Ising model on the breathing kagome lattice, with J₁, J₂, J₄, W and h

The infinite breathing kagome lattice has sites (0,0), (2,0), (0,2), repeated with periods (5,0) and (0,5), with metric R² = x² + xy + y². Each site has a spin σ = ±1, and H = Σ J σᵢσⱼ + Σ W σᵢσⱼσₖ − Σ h σᵢ, counting each pair once, with couplings labelled by symmetry class. W acts on every image of the equilateral triangle (0,0), (2,0), (0,2) (1/3 per site).

class | R² | example | pairs per site
1 | 4 | (0,0) to (2,0) | 1
2 | 9 | (−3,0) to (0,0) | 1
4 | 25 | (0,0) to (5,0) | 2

Bound the ground-state energy per site, E₀, for (J₁, J₂, J₄, W, h) = (−4, 1, 1, −2, 2), (−3, −2, 3, −1, 1) and (−8, 1, 8, 1, 5).

With spatial averages M = ⟨σ⟩, C = ⟨σᵢσⱼ⟩ and T = ⟨σᵢσⱼσₖ⟩, the energy per site is E = J₁C₁ + J₂C₂ + 2J₄C₄ + (1/3)WT − hM. An inequality that holds in every state of a small cluster can be averaged over all the cluster's symmetry images. That makes it a linear constraint on these moments in any configuration, periodic or not. Below, a, b, c, … are the values on a cluster's sites, in order, and brackets give the classes of their pairs. Each step adds a constraint that the last optimum violates, and minimizes E again. The steps were picked from a wider search, with the final certificate known.

For (−4, 1, 1, −2, 2), E = −2M − 4C₁ + C₂ + 2C₄ − (2/3)T. Term by term, E ≥ −29/3 at the moments (M, C₁, C₂, C₄, T) = (1, 1, −1, −1, 1).
On the pair a (−3,0), b (0,0) [in class 2], L₁ = ⟨(1−a)(1−b)⟩ = 1 − 2M + C₂ ≥ 0. It was −2 at the last optimum; now linear programming gives E ≥ −23/3 at (1, 1, 1, −1, 1).
On (0,0), (5,0) [in class 4], L₂ = ⟨(1−a)(1−b)⟩ = 1 − 2M + C₄ ≥ 0. It was −2, but (0, 1, −1, −1, 1) still reaches −23/3.
On the equilateral triangle a (0,−3), b (−3,0), c (0,0) [all pairs in class 2], ⟨(a+b+c)²⟩ = 3 + 6C₂ ≥ 1, as the sum is odd, so L₃ = 1 + 3C₂ ≥ 0. It was −2; now E ≥ −7 at (0, 1, −1/3, −1, 1).
On (−3,0), (0,0), (2,0) [bc in class 1; ab in 2; ac in 4], (a−b+c)² ≥ 1 gives L₄ = 1 − C₁ − C₂ + C₄ ≥ 0. It was −2/3; now E ≥ −19/3 at (1/3, 1, −1/3, −1/3, 1).
On (0,0), (2,0), (0,2), add these lines, whose means follow the arrows:
  a + b + c → 3M
  −(ab + ac + bc) → −3C₁
  −3abc → −3T
Over 2³ states the least sum is −3, so L₅ = 1 + M − C₁ − T ≥ 0. It was −2/3; now E ≥ −53/9 at (1/3, 1, −1/3, −1/3, 1/3).
The certificate is E + 53/9 = (4/3)L₂ + (5/9)L₃ + (2/3)L₄ + (2/3)L₅ + (8/3)(1 − C₁), in which no term is negative. From above, a search of periodic cells suggests σ = −1 only where x − y ≡ 0, 2, 13 mod 15 (9-site cell). Per cell 0 of 9, 6 of 9 and 12 of 18 pairs are antiparallel, which matches the optimum, so E₀ = −53/9.
Relative to the ordering energy (a uniformly random configuration’s energy minus this one’s), 53/9, the gap went 64%, 30%, 30%, 19%, 7.5%, 0, and dropping one constraint reopens it to 19% (L₃), 7.5% (L₄) or 7.5% (L₅). Dropping just L₂ costs nothing. For general couplings the multipliers are (3h − W)/6 on L₂, (6J₂ + 12J₄ + W − 3h)/18 on L₃, (12J₄ + W − 3h)/6 on L₄, −W/3 on L₅ and (W + 3h − 6J₁ − 12J₄)/6 on (1 − C₁). Varying h alone, the proof holds for −2/3 ≤ h ≤ 10/3.

For (−3, −2, 3, −1, 1), E = −M − 3C₁ − 2C₂ + 6C₄ − (1/3)T. With L₁ to L₅, E ≥ −59/9 at (0, 1/3, −1/3, −1, 2/3).
On a (0,2), b (2,0), c (−3,0), d (0,−3) [ab in 1; cd in 2; bc, da in 4], one of a = b, b ≠ c, c ≠ d, d ≠ a must fail. Their failure rates obey (1 − C₁)/2 + 2(1 + C₄)/2 + (1 + C₂)/2 ≥ 1, or L₆ = 2 − C₁ + C₂ + 2C₄ ≥ 0. It was −2/3; now E ≥ −19/3 at (0, 0, 0, −1, 1).
The certificate is E + 19/3 = (1/2)L₂ + (5/2)L₄ + (1/2)L₆ + 2(1 + C₄) + (1/3)(1 − T). Take σ = −1 only at (−3,0), (0,0), (0,2), (5,2), (−3,5), (5,5), with periods (10,0), (0,10) (12-site cell). Per cell 6 of 12, 6 of 12 and 24 of 24 pairs are antiparallel, which matches the optimum, so E₀ = −19/3.
Relative to the ordering energy, 19/3, the gap went 3.5%, 0, and dropping one constraint reopens it to 7.9% (L₂), 74% (L₄) or 3.5% (L₆). For general couplings the multipliers are h/2 on L₂, (−J₁ − J₂)/2 on L₄, (J₂ − J₁)/2 on L₆, (3J₁ − J₂ + 4J₄ − h)/2 on (1 + C₄) and −W/3 on (1 − T). Varying J₄ alone, the proof holds for J₄ ≥ 2.

For (−8, 1, 8, 1, 5), E = −5M − 8C₁ + C₂ + 16C₄ + (1/3)T. With L₁ to L₆, E ≥ −49/3 at (0, 0, 0, −1, −1).
The certificate is E + 49/3 = (5/2)L₂ + (7/2)L₄ + (9/2)L₆ + (1 + C₄) + (1/3)(1 + T). Take σ = −1 only at (0,0), (2,0), (0,2), (5,2), (2,5), (5,5), with periods (10,0), (0,10) (12-site cell). Per cell 6 of 12, 6 of 12 and 24 of 24 pairs are antiparallel, which matches the optimum, so E₀ = −49/3.
Relative to the ordering energy, 49/3, dropping one constraint reopens the gap to 15% (L₂), 43% (L₄) or 18% (L₆). The simpler choice of σ = −1 only where x − y ≡ 0, 2, 13 mod 15 (9-site cell) has moments (1/3, 1, −1/3, −1/3, 1/3), so the certificate's nonzero terms are 1 + C₄ = 2/3 and 1 + T = 4/3, and it lies 2/3 + (1/3)·(4/3) = 10/9 above the lower bound.

The searches whose results were kept took 0.02 s, with candidate clusters and inequalities already listed.